Quantum bond vibrations in an acyclic C₁₁H₁₃⁺ skeleton

In a Su–Schrieffer–Heeger model without Coulomb terms, 10 π electrons in all, each of spin ½, move on 11 carbon atoms, bonded along 1–2–3–4–5–6–7–8–9, 4–11, 5–10. The one-electron matrix h has −t on each of the 10 bonds, and each t is the coordinate of its own untruncated oscillator, with the potential (t − 1)²/κ and the quantum ω. In units of an unstrained bond's hopping, κ = 0.6 and ω = 0.2. Enclose the ground energy E, counted from the free oscillators' zero-point energy.

Bounds are rounded outwards (lower ones down, upper ones up), and both terms of a bond's energy are rounded so as to lower it. The tables' gaps come from the printed numbers.

At t = 1, det(x + h) = x(x¹⁰ − 10x⁸ + 34x⁶ − 47x⁴ + 24x² − 3). The occupied Hückel levels are −2.133, −1.659, −1.331, −0.863, −0.426, which give −12.824. A Lewis structure that doubles 2–3, 4–11, 5–10, 6–7, 8–9, at t = 1.6, gives E ≤ −5·2.6 = −13.

At any geometry the electrons' energy is at least −tr|X| − μ, with X = h − μ, and tr|X| ≤ tr(A + XA⁻¹X)/2 for every matrix A > 0. That is quadratic in the t's, so H lies above a set of softened harmonic oscillators. For μ = 0 and a diagonal A, each atom adds −A/2. A bond gains −ct², with c the mean of 1/A on its two atoms, and its ground energy is −c/(1 − κc) + (ω/2)(√(1 − κc) − 1).
A = 2, as in McClelland's bound, gives E ≥ −11·1 − 10(0.7143 + 0.0164) = −18.307. Better, take A = 1.5 on the four atoms with one bond, 2 on the five atoms with two bonds and 2.4 on the two atoms with three bonds:
two bonds of type 1–2: c = 7/12, 1 − κc = 13/20, energy −0.8975 − 0.0194
two bonds of type 1–3: c = 13/24, 1 − κc = 27/40, energy −0.8025 − 0.0179
three bonds of type 2–2: c = 1/2, 1 − κc = 7/10, energy −0.7143 − 0.0164
two bonds of type 2–3: c = 11/24, 1 − κc = 29/40, energy −0.6322 − 0.0149
one bond of type 3–3: c = 5/12, 1 − κc = 3/4, energy −0.5556 − 0.0134
So E ≥ −(4·1.5 + 5·2 + 2·2.4)/2 − 2·0.9169 − 2·0.8204 − 3·0.7307 − 2·0.6471 − 1·0.569 = −17.9299.

From above, relaxing the bonds to t = 1 + κp, with p the bond order, moves the levels to −2.84, −2.32, −1.89, −1.31, −0.77, at an elastic cost of 2.736. From the unrounded levels, that determinant gives E ≤ −15.515, and mixing in states with one phonon and one electron–hole pair gives E ≤ −15.567 (30 ms). The unrounded levels' HOMO–LUMO gap goes from 0.426 to 0.770. The tables give upper minus lower bound relative to the upper bound's gain over Hückel, here 2.743. The choice A = |X|, with μ at the Fermi level, makes the inequality exact at one geometry. At the relaxed one its diagonal is 1.31, 1.95, 1.60, 2.18, 2.15, 1.76, 1.79, 1.91, 1.42, 1.33, 1.24. The first two rows are worked above, and each later bound is a separate certificate with a full matrix A.
A | E ≥ | gap
a number | −18.307 | 100%
by number of bonds | −17.9299 | 86%
|X| with every t ≈ 1.38 | −16.834 | 46%
|X| at the relaxed geometry | −15.836 | 9.8%
optimized (20 ms) | −15.815 | 9.0%

At the relaxed geometry the comparison potential touches the true one and is convex, so for classical nuclei that geometry is the global minimum (to 10⁻⁶ in energy). The optimized A leaves frequencies of 0.54, 0.57, 0.60, 0.64, 0.71, 0.77, 0.81, 0.83, 0.84, 0.86 times ω. Against the determinant it loses 0.300, 5.3% of that in the potential's minimum and 94.7% in zero-point energy, while the phonon admixture gains 0.052. Uncertified:
bonds | Hückel p | relaxed t | mean t in the lower bound
1–2 | 0.78 | 1.48 | 1.48
2–3 | 0.59 | 1.34 | 1.33
3–4 | 0.54 | 1.32 | 1.31
4–5 | 0.36 | 1.19 | 1.19
4–11 | 0.73 | 1.46 | 1.45
5–6 | 0.45 | 1.23 | 1.24
5–10 | 0.81 | 1.52 | 1.50
6–7 | 0.80 | 1.51 | 1.49
7–8 | 0.48 | 1.24 | 1.25
8–9 | 0.87 | 1.55 | 1.53

one change | range of relaxed t | E ≥, relaxed A | E ≥, optimized A | E ≤ | gap
ω = 0.03 | as above | −15.564 | −15.564 | −15.524 | 1.5%
ω = 0.3 | as above | −15.996 | −15.954 | −15.590 | 13%
ω = 0.5 | as above | −16.315 | −16.218 | −15.631 | 21%
ω = 1 | as above | −17.115 | −16.821 | −15.711 | 38%
κ = 0.1 | 1.04 to 1.09 | −13.331 | −13.330 | −13.277 | 12%
κ = 0.2 | 1.07 to 1.18 | −13.835 | −13.831 | −13.732 | 11%
κ = 0.3 | 1.10 to 1.27 | −14.337 | −14.330 | −14.189 | 10%
κ = 1.2 | 1.32 to 2.13 | unstable | −18.784 | −18.367 | 7.5%
κ = 1.5 | 1.38 to 2.43 | unstable | −20.277 | −19.785 | 7.1%